A sum of squares for two coupled anharmonic coordinates

(a) A particle in two dimensions has H = −∇² + V with V = x²y²/2 + x²/2 + y²/4 (ħ²/2m = 1). E₀ is its lowest energy. Enclose E₀ between a sum of squares and a Gaussian.
(b) As in (a), with V = x²y²/2 + x²/2 + y².
(c) As in (a), with V = x²y²/2 + x²/2 + 2y².

Bounds are rounded outwards (lower ones down, upper ones up). Gaps and percentages come from the rounded numbers as printed.

(a) For any real vector field W, H = ΣAᵢ†Aᵢ + U with Aᵢ = ∂ᵢ + Wᵢ and U = V + div W − |W|². So E₀ ≥ min U.

W = (x/2, y/2) has div W = 1 and |W|² = x²/4 + y²/4, so
  U = x²y²/2 + x²/4 + 1
and E₀ ≥ 1.

W = (7x/10, y/2) has div W = 6/5 and |W|² = 49x²/100 + y²/4, so
  U = x²y²/2 + x²/100 + 6/5
and E₀ ≥ 6/5 = 1.2.

Upper bound. Let ψ² be Gaussian with variances (α, β) and mean 0, so that its kinetic energy is 1/(4α) + 1/(4β). Here ⟨V⟩ = αβ/2 + α/2 + β/4. With α = 2/3 and β = 2/3, E₀ ≤ (3/8 + 3/8) + (2/9 + 1/3 + 1/6) = 53/36 < 1.473.

So 1.200 ≤ E₀ ≤ 1.473, a gap of 19% of the zero-point energy. Numerically (uncertified) E₀ ≈ 1.4366. On the same scale the lower bounds 1.000 and 1.200 miss it by 30% and 16%, and the upper by 2.5%.

(b) W = (7x/10, 7y/10) has div W = 7/5 and |W|² = 49x²/100 + 49y²/100, so
  U = x²y²/2 + x²/100 + 51y²/100 + 7/5
and E₀ ≥ 7/5 = 1.4.

W = (7x/10, y) has div W = 17/10 and |W|² = 49x²/100 + y², so
  U = x²y²/2 + x²/100 + 17/10
and E₀ ≥ 17/10 = 1.7.

Upper bound. Here ⟨V⟩ = αβ/2 + α/2 + β. With α = 1/2 and β = 1/2, E₀ ≤ (1/2 + 1/2) + (1/8 + 1/4 + 1/2) = 15/8 = 1.875.

So 1.700 ≤ E₀ ≤ 1.875, a gap of 9.5% of the zero-point energy. Numerically (uncertified) E₀ ≈ 1.8495. On the same scale the lower bounds 1.400 and 1.700 miss it by 24% and 8.1%, and the upper by 1.4%.

(c) W = (2x/3, 2y/3) has div W = 4/3 and |W|² = 4x²/9 + 4y²/9, so
  U = x²y²/2 + x²/18 + 14y²/9 + 4/3
and E₀ ≥ 4/3 > 1.333.

Upper bound. Here ⟨V⟩ = αβ/2 + α/2 + 2β. With α = 2/3 and β = 1/3, E₀ ≤ (3/8 + 3/4) + (1/9 + 1/3 + 2/3) = 161/72 < 2.237.

So 1.333 ≤ E₀ ≤ 2.237, a gap of 41% of the zero-point energy. Numerically (uncertified) E₀ ≈ 2.2292. On the same scale the lower bound misses it by 40%, and the upper by 0.35%.